Proving Temple's hypothesis for ¹Σ⁺, ³Σ⁺ and ³Π in FC¹³⁺ at R = 0.4 bohr

Two electrons move in the continuum around fixed nuclei: F and C are a distance R apart, where R = 0.4. In atomic units Ĥ = h₁ + h₂ + 1/r₁₂, with h = −∇²/2 − 9/r_F − 6/r_C. Energies omit the nuclear repulsion, 54/0.4 = 135. The point group is C∞v, of whose rotations about the z axis only multiples of 45° are used to sort the states. In each of the sectors ¹Σ⁺ (totally symmetric), ³Σ⁺ and ³Π (transforming like x), the levels are E₀ ≤ E₁ ≤ …, with each multiplet counted once. How much repulsion must a bound on E₁ keep for Temple's inequality to bound E₀?

Bounds are rounded outwards (lower ones and ρ down, upper ones up). Gaps and widths come from the printed numbers, and the gaps are rounded up.

For a normalized ψ of K symmetrized correlated Gaussians, λ = ⟨Ĥ⟩ is an upper bound and r = (Ĥ − λ)ψ is the residual. If λ < ρ ≤ E₁, then (Ĥ − E₀)(Ĥ − ρ) ≥ 0, which gives Temple's E₀ ≥ λ − ‖r‖²/(ρ − λ). Even with half its kinetic energy, h is certified to stay above −101. So with T the electrons' kinetic energy and any s > 0, Ĥ + c ≥ (T + s)/2 for c = 202 + s/2. Dividing the product by Ĥ + c discounts the residual's short wavelengths, and gives the weighted bound E₀ ≥ λ − μ(ρ + c)/(ρ − λ) for a certified μ ≥ 2⟨r|(T + s)⁻¹|r⟩. Both norms are rounded up far enough to cover the rounding of λ.

The states of h below −8.8 are counted by the eigenvalues above 1 of its Birman–Schwinger kernel. Expanding that in 1300 Sturmians, with a bound on the rest, shows that eigenvalue number 15 is at most 0.951, so there are only 14: 6×σ + 3×π + δ. Gaussian orbitals |i⟩ approximate those, and 3×σ + 2×π more, marked °, allow for correlation. Bounds on their residuals prove h ≥ Σ eᵢ|i⟩⟨i| − 8.8(1 − P), where P projects on all 21. These are the main ones used below, with their radius about the centre of charge, their mean inverse distance from each kind of centre (which shows where they sit) and their e:

orbital | √⟨r²⟩ | ⟨1/r_F⟩ | ⟨1/r_C⟩ | e
1σ | 0.235 | 8.60 | 2.92 | −56.308
2σ | 0.335 | 3.39 | 6.31 | −36.463
1π | 0.472 | 2.67 | 2.30 | −22.014
3σ | 0.646 | 2.49 | 1.63 | −18.646
4σ | 0.63 | 2.18 | 2.27 | −14.416
5σ | 0.83 | 1.57 | 1.99 | −13.863
2π | 0.73 | 1.72 | 1.77 | −12.881
3π | 1.1 | 1.33 | 1.21 | −10.632
6σ | 1.3 | 1.23 | 0.95 | −9.377
7σ° | 0.52 | 4.35 | 4.72 | −5.703
4π° | 0.58 | 3.00 | 3.18 | −4.198
8σ° | 0.60 | 3.84 | 5.09 | −4.163
5π° | 0.69 | 3.56 | 2.34 | −2.249
9σ° | 0.68 | 6.75 | 2.44 | 0.633

Without repulsion a configuration has its bare energy, the sum of its e. A state with an electron outside P is only known to lie above −56.308 − 8.8 = −65.108, a ceiling on every bound from these orbitals. Bazley's projection restores part of the repulsion: by Cauchy–Schwarz, 1/r₁₂ is at least the operator that is (Q r₁₂ Q)⁻¹ on a set Q of configurations and 0 elsewhere, so that replacement lowers every level. A bound is set either by an eigenvalue of the matrix inside Q or by something left outside. Q starts from the lowest two configurations. Each later step adds the lowest one outside if that holds the bound down, and otherwise the one that gains most at that step. The first few give a certificate: with their bare energies D on a diagonal and a rounded matrix M ≥ Q r₁₂ Q, completing squares in D + M⁻¹ − x leaves as many negative ones as there are eigenvalues below x. That is done with the exact M⁻¹ and shown rounded, without terms under 0.0005, and rounding M and x can leave it a little below the table's row for the same configurations. The conclusions use each table's last row, and not these short certificates. Each table also shows how far below λ the two bounds on E₀ fall with that ρ, rounded up.

¹Σ⁺ has 9·10/2 (σ⊗σ) + 5·6/2 (π⊗π) + 1·2/2 (δ⊗δ) = 61 configurations. With K = 256 (33 s), λ = −107.4413700, ‖r‖² = 27.0, s = 50, c = 227 and μ = 1.12×10⁻⁵.

added to Q | its bare energy | ρ set by | ρ | ρ − λ | Temple gap | weighted gap
nothing |  | 1σ 2σ | −92.78 | 14.6613700 | 1.85 | 0.0001026
(1σ)² | −56.308 − 56.308 = −112.616 | 1σ 2σ | −92.78 | 14.6613700 | 1.85 | 0.0001026
1σ 2σ | −56.308 − 36.463 = −92.771 | Q's matrix | −90.06 | 17.3813700 | 1.56 | 0.0000883
1σ 8σ° | −56.308 − 4.163 = −60.471 | Q's matrix | −89.99 | 17.4513700 | 1.55 | 0.0000880
1σ 5σ | −56.308 − 13.863 = −70.171 | Q's matrix | −89.88 | 17.5613700 | 1.54 | 0.0000875
(2σ)² | −36.463 − 36.463 = −72.926 | Q's matrix | −89.83 | 17.6113700 | 1.54 | 0.0000873
1σ 7σ° | −56.308 − 5.703 = −62.011 | Q's matrix | −89.78 | 17.6613700 | 1.53 | 0.0000871
all 61 |  | Q's matrix | −89.52 | 17.9213700 | 1.51 | 0.0000860

Dropping the repulsion already gives ρ > λ. For the first three, with x = −89.993:

rows of M | rows of M⁻¹, to four decimals | diagonal of D + M⁻¹ − x
0.258  −0.063  −0.013 | 4.0535  0.6907  0.1755 | −18.5695
−0.063  0.387  −0.068 | 0.6907  2.7572  0.3459 | −0.0208
−0.013  −0.068  0.568 | 0.1755  0.3459  1.8060 | 31.3280

The quadratic form is about 31.328(v₃ + 0.006v₁ + 0.011v₂)² − 18.571(v₁ − 0.037v₂)² + 0.0009v₂². Outside Q nothing is below 1σ 3σ at −74.954, so E₁ ≥ −89.993, against the table's −89.99.

³Σ⁺ has 9·8/2 (σ⊗σ) + 5·4/2 (π⊗π) = 46 configurations. With K = 256 (33 s), λ = −90.330151, ‖r‖² = 23.9, s = 50, c = 227 and μ = 2.34×10⁻⁵.

added to Q | its bare energy | ρ set by | ρ | ρ − λ | Temple gap | weighted gap
nothing |  | 1σ 3σ | −74.96 | 15.370151 | 1.56 | 0.000232
1σ 2σ | −56.308 − 36.463 = −92.771 | 1σ 3σ | −74.96 | 15.370151 | 1.56 | 0.000232
1σ 3σ | −56.308 − 18.646 = −74.954 | Q's matrix | −73.30 | 17.030151 | 1.41 | 0.000212
1σ 6σ | −56.308 − 9.377 = −65.685 | Q's matrix | −73.25 | 17.080151 | 1.40 | 0.000211
1σ 9σ° | −56.308 + 0.633 = −55.675 | Q's matrix | −73.16 | 17.170151 | 1.40 | 0.000210
1π 5π° | −22.014 − 2.249 = −24.263 | Q's matrix | −73.15 | 17.180151 | 1.40 | 0.000210
1π 3π | −22.014 − 10.632 = −32.646 | Q's matrix | −73.14 | 17.190151 | 1.40 | 0.000210
all 46 |  | Q's matrix | −73.08 | 17.250151 | 1.39 | 0.000209

Dropping the repulsion already gives ρ > λ. For the first three, with x = −73.246:

rows of M | rows of M⁻¹, to four decimals | diagonal of D + M⁻¹ − x
0.462  −0.022  −0.008 | 2.1690  0.0857  0.0264 | −17.3560
−0.022  0.606  −0.160 | 0.0857  1.7149  0.2335 | 0.0069
−0.008  −0.160  1.178 | 0.0264  0.2335  0.8808 | 8.4418

The quadratic form is about −17.356(v₁ − 0.005v₂ − 0.002v₃)² + 8.442(v₃ + 0.028v₂)² + 0.0009v₂². Outside Q nothing is below 1σ 4σ at −70.724, so E₁ ≥ −73.246.

³Π has 9·5 (σ⊗π) + 5·1 (π⊗δ) = 50 configurations. With K = 256 (48 s), λ = −76.00783, ‖r‖² = 20.6, s = 50, c = 227 and μ = 8.11×10⁻⁵. This ψ also reaches ³Φ, which Bazley's bound puts above −65.108.

added to Q | its bare energy | ρ set by | ρ | ρ − λ | Temple gap | weighted gap
nothing |  | 1σ 2π | −69.19 | 6.81783 | 3.03 | 0.00188
1σ 1π | −56.308 − 22.014 = −78.322 | 1σ 2π | −69.19 | 6.81783 | 3.03 | 0.00188
1σ 2π | −56.308 − 12.881 = −69.189 | Q's matrix | −67.80 | 8.20783 | 2.51 | 0.00158
1σ 4π° | −56.308 − 4.198 = −60.506 | Q's matrix | −67.69 | 8.31783 | 2.48 | 0.00156
1σ 5π° | −56.308 − 2.249 = −58.557 | Q's matrix | −67.68 | 8.32783 | 2.48 | 0.00156
2σ 1π | −36.463 − 22.014 = −58.477 | Q's matrix | −67.68 | 8.32783 | 2.48 | 0.00156
1π 5σ | −22.014 − 13.863 = −35.877 | Q's matrix | −67.67 | 8.33783 | 2.48 | 0.00155
all 50 |  | Q's matrix | −67.66 | 8.34783 | 2.47 | 0.00155

Dropping the repulsion already gives ρ > λ. For the first three, with x = −67.683:

rows of M | rows of M⁻¹, to four decimals | diagonal of D + M⁻¹ − x
0.503  −0.052  −0.009 | 2.0072  0.1687  0.0928 | −8.6318
−0.052  0.726  −0.195 | 0.1687  1.5369  0.5486 | 0.0309
−0.009  −0.195  0.549 | 0.0928  0.5486  2.0179 | 9.1949

The quadratic form is about 9.195(v₃ + 0.010v₁ + 0.060v₂)² − 8.633(v₁ − 0.019v₂)² + 0.0012v₂². Outside Q nothing is below 1σ 3π at −66.940, so E₁ ≥ −67.683.

Below, E₀ is enclosed by λ and the smallest gap. Separate Ritz calculations bound E₁ from above. The width of E₀'s enclosure is given relative to the ionization energy (the ion's ground energy, from a separate trial function, less this level's upper bound: −56.306 + 107.441 = 51.135 for ¹Σ⁺, −56.306 + 90.330 = 34.024 for ³Σ⁺, −56.306 + 76.007 = 19.701 for ³Π).

sector | leading configurations of E₀ → E₁ (uncertified) | E₀ | width | E₁ | E₁ − E₀
¹Σ⁺ | (1σ)² (over 99%) → 1σ 2σ (99%) | [−107.4414560, −107.4413700] | 0.00017% | [−89.52, −89.236] | [17.921, 18.206]
³Σ⁺ | 1σ 2σ (over 99%) → 1σ 3σ (over 99%) | [−90.330360, −90.330151] | 0.00061% | [−73.08, −73.035] | [17.250, 17.296]
³Π | 1σ 1π (over 99%) → 1σ 2π (over 99%) | [−76.00938, −76.00783] | 0.0079% | [−67.66, −67.546] | [8.347, 8.464]

The second Ritz value of ψ's Gaussians, −89.232 in ¹Σ⁺, −72.957 in ³Σ⁺ and −67.445 in ³Π, is above E₁ and would be a false ρ. The lowest triplet is ³Σ⁺, as the same methods give ³Π ≥ −76.00938, ³Δ ≥ −66.565 and at least −65.108 in every other sector.